Thermal magnetization of the spin-½ Heisenberg antiferromagnet in a field on the square lattice with two types of bond at T = 6

The infinite square lattice has sites A and B in each cell (x,y). With a bare letter meaning cell 0, the bonds of type 1 are the translates of A–A(0,1), A–B and B–B(0,1); those of type 2 are the translates of A–B(−1,0). Each site has Pauli matrices σ = (X, Y, Z), and H is the sum of σᵢ·σⱼ over bonds of type 1, (1/4) σᵢ·σⱼ over bonds of type 2 and −Zᵢ over sites. Bound ⟨Z₁⟩, where spin 1 is on A, in any equilibrium state at temperature T = 6 that has all of H's symmetries.

Bounds are rounded outwards (lower ones down, upper ones up), unless marked "about". Gaps come from the printed numbers.

In equilibrium no local operator a can lower the free energy, which gives the energy–entropy balance ⟨a†[H,a]⟩/T ≥ ⟨a†a⟩ ln(⟨a†a⟩/⟨aa†⟩). The right side is convex, and so at least its tangent (1 + t)⟨a†a⟩ − c⟨aa†⟩ whenever c ≥ eᵗ.

Number the nearby sites 2 = A(0,1), 3 = A(0,−1), 4 = B, 5 = B(−1,0), 6 = A(0,2), 7 = B(0,1), 8 = B(−1,1). Then [H, X₁] = −2iZ₁Y₂ − 2iZ₁Y₃ + 2iY₁Z₂ + 2iY₁Z₃ − 2iZ₁Y₄ + 2iY₁Z₄ − (1/2)iZ₁Y₅ + (1/2)iY₁Z₅ − 2iY₁ and [H, Z₁] = −2iY₁X₂ − 2iY₁X₃ + 2iX₁Y₂ + 2iX₁Y₃ − 2iY₁X₄ + 2iX₁Y₄ − (1/2)iY₁X₅ + (1/2)iX₁Y₅, and so on. Symmetry, with complex conjugation, reduces the averages needed below to m₁ = ⟨Z₁⟩, m₂ = ⟨X₁X₂⟩, m₃ = ⟨Z₁Z₂⟩, m₄ = ⟨X₁X₄⟩, m₅ = ⟨Z₁Z₄⟩, m₆ = ⟨X₁X₅⟩ and m₇ = ⟨Z₁Z₅⟩. Each inequality is scaled to whole numbers.

For a lower bound:
a = X₂ + iY₂ has ⟨a†a⟩ = 2 − 2m₁, ⟨aa†⟩ = 2 + 2m₁ and ⟨a†[H,a]⟩ = −4 + 17m₁ − 8m₂ − 8m₃ − 4m₄ − 4m₅ − m₆ − m₇, and with t = 1/2, c = 5/3 gives −2 + 55m₁ − 8m₂ − 8m₃ − 4m₄ − 4m₅ − m₆ − m₇ ≥ 0.
The positive operator (1 + X₁X₃)(1 + Y₁Y₃) gives 1 + 2m₂ − m₃ ≥ 0.
The positive operator (1 + Z₃)(1 + Z₁) gives 1 + 2m₁ + m₃ ≥ 0.
The positive operator (1 + Z₄)(1 + Z₁) gives 1 + 2m₁ + m₅ ≥ 0.
Added with weights 1, 4, 11, 4, these make 17 + 85m₁ − m₃ − 4m₄ − m₆ − m₇ ≥ 0. As no m exceeds 1 in size, m₁ ≥ −24/85, about −0.282.

For an upper bound:
a = X₂ − iY₂ has ⟨a†a⟩ = 2 + 2m₁, ⟨aa†⟩ = 2 − 2m₁ and ⟨a†[H,a]⟩ = 4 − 9m₁ − 8m₂ − 8m₃ − 4m₄ − 4m₅ − m₆ − m₇, and with t = 1, c = 11/4 gives 13 − 66m₁ − 8m₂ − 8m₃ − 4m₄ − 4m₅ − m₆ − m₇ ≥ 0.
The positive operator (1 + X₁X₃)(1 + Y₁Y₃) gives 1 + 2m₂ − m₃ ≥ 0.
The positive operator (1 − Z₃)(1 − Z₁) gives 1 − 2m₁ + m₃ ≥ 0.
The positive operator (1 − Z₄)(1 − Z₁) gives 1 − 2m₁ + m₅ ≥ 0.
Added with weights 1, 4, 11, 4, these make 32 − 96m₁ − m₃ − 4m₄ − m₆ − m₇ ≥ 0. As no m exceeds 1 in size, m₁ ≤ 13/32, about 0.406.

Imposing this for every a on k connected sites, at 12 equally spaced t up to ±1.1, with stationarity and positive density matrices on k + 1 sites, is a semidefinite program. Gaps are relative to the last interval's midpoint, 0.0935.
k | shapes of k sites | unknown averages | m₁ ≥ | m₁ ≤ | gap | time
1 | 1 | 7 | −0.254 | 0.365 | 662% | 0.1 s
2 | 3 | 30 | −0.032 | 0.210 | 259% | 0.5 s
3 | 4 | 239 | 0.004 | 0.183 | 191% | 15 s

At k = 3, the range is [−1.000, 1.000] without the balance inequalities, [−0.100, 0.327] with only the negative t, [0.004, 0.183] with only the positive t, and [0.001, 0.186] with four t up to ±0.9. Leaving out stationarity changes neither end by as much as 0.001. At other temperatures, with the t spaced to suit, it is [0.029, 0.044] at T = 24, [0.036, 0.090] at T = 12, [−0.096, 0.316] at T = 3 and [−0.177, 0.393] at T = 3/2.